A particle in a polyiamond of 35 triangles

·· ·· ·· ·· ▲A ▼B ▲C ▼D ▲E ·· ··
·· ·· ·· ▲F ▼G ▲H ▼I ▲J ▼K ▲L ··
▲M ▼N ▲O ▼P ▲Q ▼R ▲S ▼T ▲U ▼V ▲W
·· ▲X ▼Y ▲Z ▼a ▲b ▼c ▲d ▼e ·· ··
·· ·· ·· ▼f ▲g ▼h ▲i ·· ·· ·· ··

These equilateral triangles of side 1 are joined along their common edges. Bound the lowest eigenvalue λ₁ of the continuum −∇² with hard walls. How fast do the bounds converge?

Bounds are rounded outwards (lower ones down, upper ones up), and the tabulated levels μ are rounded down. Gaps and errors come from the printed numbers.

The area is 35√3/4, so Faber–Krahn gives λ₁ ≥ 1.198. Along the three lattice directions, chord lengths ℓ are at most (6, 5, 4) in Q, R, S and T; (6, 4, 4) in P; (5, 4, 4) in H, I, J, a, b and c. Each chord costs at least π²/ℓ², |∇ψ|² is 2/3 of the three squared derivatives' sum, and no triangle, listed or not, has a smaller Σ1/ℓ² than the first, so λ₁ ≥ (2π²/3)(1/36 + 1/25 + 1/16) ≥ 0.8571.

Crouzeix–Raviart functions are linear on each triangle and match only at edge midpoints. Their lowest level μ obeys μu = 16u − 4s, where s sums u over the other edges of an edge's two triangles. By Collatz–Wielandt, the largest s/u for any positive u on the 43 inner edges bounds μ from below:

edge | u | s | s/u ≤
AB | 16 | 32 + 26 = 58 | 3.625
AG | 32 | 16 + 38 + 63 = 117 | 3.657
BC | 26 | 16 + 26 + 53 = 95 | 3.654
CD | 26 | 26 + 53 + 15 = 94 | 3.616
CI | 53 | 26 + 26 + 74 + 69 = 195 | 3.680
DE | 15 | 26 + 27 = 53 | 3.534
EK | 27 | 15 + 54 + 29 = 98 | 3.630
FG | 38 | 32 + 44 + 63 = 139 | 3.658
FP | 44 | 38 + 50 + 72 = 160 | 3.637
GH | 63 | 32 + 38 + 74 + 87 = 231 | 3.667
HI | 74 | 53 + 63 + 87 + 69 = 272 | 3.676
HR | 87 | 63 + 74 + 90 + 92 = 319 | 3.667
IJ | 69 | 53 + 74 + 54 + 73 = 254 | 3.682
JK | 54 | 27 + 69 + 73 + 29 = 198 | 3.667
JT | 73 | 69 + 54 + 83 + 62 = 268 | 3.672
KL | 29 | 27 + 54 + 23 = 104 | 3.587
LV | 23 | 29 + 37 + 17 = 83 | 3.609
MN | 8 | 27 | 3.375
NO | 27 | 8 + 50 + 39 = 97 | 3.593
OP | 50 | 44 + 27 + 39 + 72 = 182 | 3.640
OY | 39 | 27 + 50 + 23 + 43 = 143 | 3.667
PQ | 72 | 44 + 50 + 90 + 80 = 264 | 3.667
QR | 90 | 87 + 72 + 80 + 92 = 331 | 3.678
Qa | 80 | 72 + 90 + 62 + 70 = 294 | 3.675
RS | 92 | 87 + 90 + 83 + 78 = 338 | 3.674
ST | 83 | 73 + 92 + 78 + 62 = 305 | 3.675
Sc | 78 | 92 + 83 + 66 + 46 = 287 | 3.680
TU | 62 | 73 + 83 + 37 + 33 = 226 | 3.646
UV | 37 | 23 + 62 + 33 + 17 = 135 | 3.649
Ue | 33 | 62 + 37 + 22 = 121 | 3.667
VW | 17 | 23 + 37 = 60 | 3.530
XY | 23 | 39 + 43 = 82 | 3.566
YZ | 43 | 39 + 23 + 62 + 33 = 157 | 3.652
Za | 62 | 80 + 43 + 33 + 70 = 226 | 3.646
Zf | 33 | 43 + 62 + 16 = 121 | 3.667
ab | 70 | 80 + 62 + 66 + 49 = 257 | 3.672
bc | 66 | 78 + 70 + 49 + 46 = 243 | 3.682
bh | 49 | 70 + 66 + 24 + 20 = 180 | 3.674
cd | 46 | 78 + 66 + 22 = 166 | 3.609
de | 22 | 33 + 46 = 79 | 3.591
fg | 16 | 33 + 24 = 57 | 3.563
gh | 24 | 49 + 16 + 20 = 85 | 3.542
hi | 20 | 49 + 24 = 73 | 3.650

So μ ≥ 16 − 4×81/22 = 14/11, from bc. Liu's bound 1/λ₁ ≤ 1/μ + (0.1893h)² allows for what such functions miss on triangles of side h. With h = 1 it gives λ₁ ≥ 1.217. From above, take a continuous piecewise linear ψ with these values on the lattice with h = 1/2, where dots lie on the wall:

                     ·   ·   ·   ·   ·
                   ·   4   6   6   4   ·
                 ·   7  11  12  10   6   ·
               ·   8  14  16  16  12   6   ·
     ·   ·   ·   8  14  18  19  16  11   5   ·
   ·   0   2   7  13  18  19  17  13   7   2   ·
 ·   ·   ·   5  10  15  16  15  12   7   ·   ·   ·
       ·   2   6  10  12  11   8   5   ·
     ·   ·   ·   5   7   6   ·   ·   ·
               ·   3   3   2   ·
                 ·   ·   ·   ·   ·

With Σψ² = 5921 and Σψψ′ = 16110 over neighbouring pairs, λ₁ ≤ 32(17763 − 16110)/(17763 + 16110) ≤ 1.562. On finer meshes, the same two methods give:

h | edges | μ | lower | upper | gap/upper | time
1/2 | 191 | 1.42736 | 1.4093 | 1.5527 | 9.2% | 10 ms
1/4 | 802 | 1.45873025 | 1.45398 | 1.50337 | 3.3% | 30 ms
1/8 | 3284 | 1.47059 | 1.46938 | 1.48722 | 1.2% | 60 ms
1/16 | 13288 | 1.475158 | 1.474853 | 1.481594 | 0.45% | 0.8 s (also bounding λ₂ to λ₅)

Given λ₂ ≥ 3.03 from the last mesh, Lehmann–Goerisch with 2653 quartic functions narrows this to 1.478184 ≤ λ₁ ≤ 1.478212.

Against λ₁ ≈ 1.478198, halving h divides the lower bound's error by 2.84, 2.75 and 2.64 in turn, and the upper bound's by 2.96, 2.79 and 2.66. The widest corners are 300°, where ψ grows as r^(3/5), so the factor should tend to 2^(6/5) = 2.30 rather than 4.